Handy–Bessis bounds for a superconducting island with Josephson energy sin φ + 10 cos 2φ − 2 sin 2φ − 30 sin 3φ

A superconducting island has H = 4n² + V in units of its charging energy e²/2C, with V = sin φ + 10 cos 2φ − 2 sin 2φ − 30 sin 3φ. The phase φ has period 2π, and n = −i d/dφ counts Cooper pairs, with no cut-off. V has a local minimum of −41.0 at φ ≈ −1.58; a local minimum of −26.9 at φ ≈ 0.595; a local minimum of −23.2 at φ ≈ 2.56; a local maximum of 21.0 at φ ≈ 1.59; a local maximum of 33.5 at φ ≈ −2.69; a local maximum of 36.7 at φ ≈ −0.469. Bound the lowest level, E₀.

Bounds, including derived ones, are rounded outwards (lower ones down, upper ones up). Widths come from the printed numbers.

The lowest state has no node, so cₜ = ∫ψ cos tφ dφ and sₜ = ∫ψ sin tφ dφ are the moments of a positive measure. For a test function h, (H − E)h = R with
  R = −4h″ + (sin φ + 10 cos 2φ − 2 sin 2φ − 30 sin 3φ − E)h.
At E = E₀, ∫Rψ dφ = 0. Taking h = cos tφ and sin tφ gives
  5cₜ₊₂ + [4t² − E]cₜ + 5cₜ₋₂ − 15sₜ₊₃ − sₜ₊₂ + 0.5sₜ₊₁ − 0.5sₜ₋₁ + sₜ₋₂ + 15sₜ₋₃ = 0
  15cₜ₊₃ + cₜ₊₂ − 0.5cₜ₊₁ + 0.5cₜ₋₁ − cₜ₋₂ − 15cₜ₋₃ + 5sₜ₊₂ + [4t² − E]sₜ + 5sₜ₋₂ = 0
With c₀ = 1, in terms of E, c₁, s₁, c₂, s₂ and c₃,
  s₃ = (−E + s₁ + 10c₂ − 2s₂)/30
  c₄ = (−3 + E + 6c₁ + 5s₁ + 6Es₁ + 83c₂ + 2s₂ − 6c₃)/90
  s₄ = (E + 270c₁ − 30Ec₁ − 31s₁ − 10c₂ − 433s₂ + 150c₃)/450
  c₅ = (93 − 2E + 1029c₁ + 30Ec₁ + 26s₁ − 6Es₁ − 73c₂ − 1009s₂ + 90Es₂ − 99c₃)/1350
  s₅ = (1450 + 11E − 80c₁ + 20Ec₁ − 4541s₁ + 100Es₁ + 6240c₂ − 300Ec₂ + 312s₂ − 200c₃)/4500

Their Toeplitz matrix must be positive. Where that fails, some h has R > 0, which the integral above forbids at E₀. At E = −30,
  h = 4000 + cos 3φ + 2000 sin 3φ
  h″ = −9 cos 3φ − 18000 sin 3φ
  R = 90000 − 1995 cos φ + 14001 sin φ + 41000 cos 2φ − 8000.5 sin 2φ + 66 cos 3φ + 12000 sin 3φ − 1000 cos 4φ + 0.5 sin 4φ + 2005 cos 5φ + 9999 sin 5φ + 30000 cos 6φ − 15 sin 6φ
R is positive, with minimum 5800 at φ ≈ −1.59. As h > 0 too, the local energy E + R/h exceeds E, and E₀ > −30 (Barta).
The table has the best bounds found as more moments are used, each with an exactly checked h. Diagonalization guides the search for E. The interval's width is relative to the first excitation energy, E₁ − E₀ ≈ 11.2.

moments up to | matrix size | E₀ | width | seconds
harmonic 4 | 5 | [−39.2, 31.6] | 6.3 | 0.03
harmonic 6 | 7 | [−25.5, 0.8] | 2.3 | 0.05
harmonic 8 | 9 | [−20.9, −14.7] | 0.55 | 0.05
harmonic 10 | 11 | [−19.1, −17.8] | 0.12 | 0.09
harmonic 12 | 13 | [−18.49, −18.31] | 0.016 | 0.1
harmonic 14 | 15 | [−18.413, −18.393] | 0.0018 | 0.1
harmonic 16 | 17 | [−18.4039, −18.4021] | 1.6×10⁻⁴ | 0.2
harmonic 20 | 21 | [−18.4029715, −18.4029638] | 6.9×10⁻⁷ | 0.3
harmonic 24 | 25 | [−18.4029677, −18.4029676] | 8.9×10⁻⁹ | 0.7

E₀ is concave in the coefficient of sin 2φ in V, with slope ⟨sin 2φ⟩. The same method gives E₀ ≥ −18.414558 at −2.4 and E₀ ≥ −18.393484 at −1.6. The chords to E₀ ≤ −18.4029676 at −2 put ⟨sin 2φ⟩ in [0.0237, 0.0290], and diagonalization gives 0.0263.

Perturbation theory about the free island multiplies its lowest state by 1 + h₁ + h₂ + …, with
  h₁ = (−6 sin φ − 15 cos 2φ + 3 sin 2φ + 20 sin 3φ)/24
Its partial sums, of the terms as rounded, compare with the best bounds on E₀ as follows.

order | energy term | sum | (sum − nearer bound)/(E₁ − E₀)
0 and 1 | 0 | 0 | 1.6
2 | −127/8 ≈ −15.88 | −15.88 | 0.23
3 | −745/192 ≈ −3.88 | −19.76 | −0.12
4 | ≈ −22.52 | −42.28 | −2.1
5 | ≈ −35.58 | −77.86 | −5.3
6 | ≈ −35.75 | −113.61 | −8.5

Let E* be the lowest level for V = sin φ + 10 cos 2φ − 2 sin 2φ − 15 sin 3φ. With test functions h,
  R = −4h″ + (sin φ + 10 cos 2φ − 2 sin 2φ − 15 sin 3φ − E)h
  5cₜ₊₂ + [4t² − E]cₜ + 5cₜ₋₂ − 7.5sₜ₊₃ − sₜ₊₂ + 0.5sₜ₊₁ − 0.5sₜ₋₁ + sₜ₋₂ + 7.5sₜ₋₃ = 0
  7.5cₜ₊₃ + cₜ₊₂ − 0.5cₜ₊₁ + 0.5cₜ₋₁ − cₜ₋₂ − 7.5cₜ₋₃ + 5sₜ₊₂ + [4t² − E]sₜ + 5sₜ₋₂ = 0
  s₃ = (−E + s₁ + 10c₂ − 2s₂)/15
  c₄ = (−3 + 2E + 6c₁ + 4s₁ + 6Es₁ + 28c₂ + 4s₂ − 6c₃)/45
  s₄ = (2E + 270c₁ − 30Ec₁ − 32s₁ − 20c₂ − 206s₂ + 150c₃)/225
At E = −16,
  h = 3000 + 1000 sin φ + cos 3φ + 1000 sin 3φ
  h″ = −1000 sin φ − 9 cos 3φ − 9000 sin 3φ
  R = 41000 − 1995 cos φ + 23001 sin φ + 22500 cos 2φ − 6000.5 sin 2φ + 1052 cos 3φ + 12000 sin 3φ + 7000 cos 4φ + 0.5 sin 4φ + 1005 cos 5φ + 4999 sin 5φ + 7500 cos 6φ − 7.5 sin 6φ
R is positive, with minimum 1800 at φ ≈ −1.61. Also h > 0, so E* > −16.
Moments up to harmonic 24 put E* in [−9.5318219, −9.5318218], and E* − E₀ in [8.8711457, 8.8711459].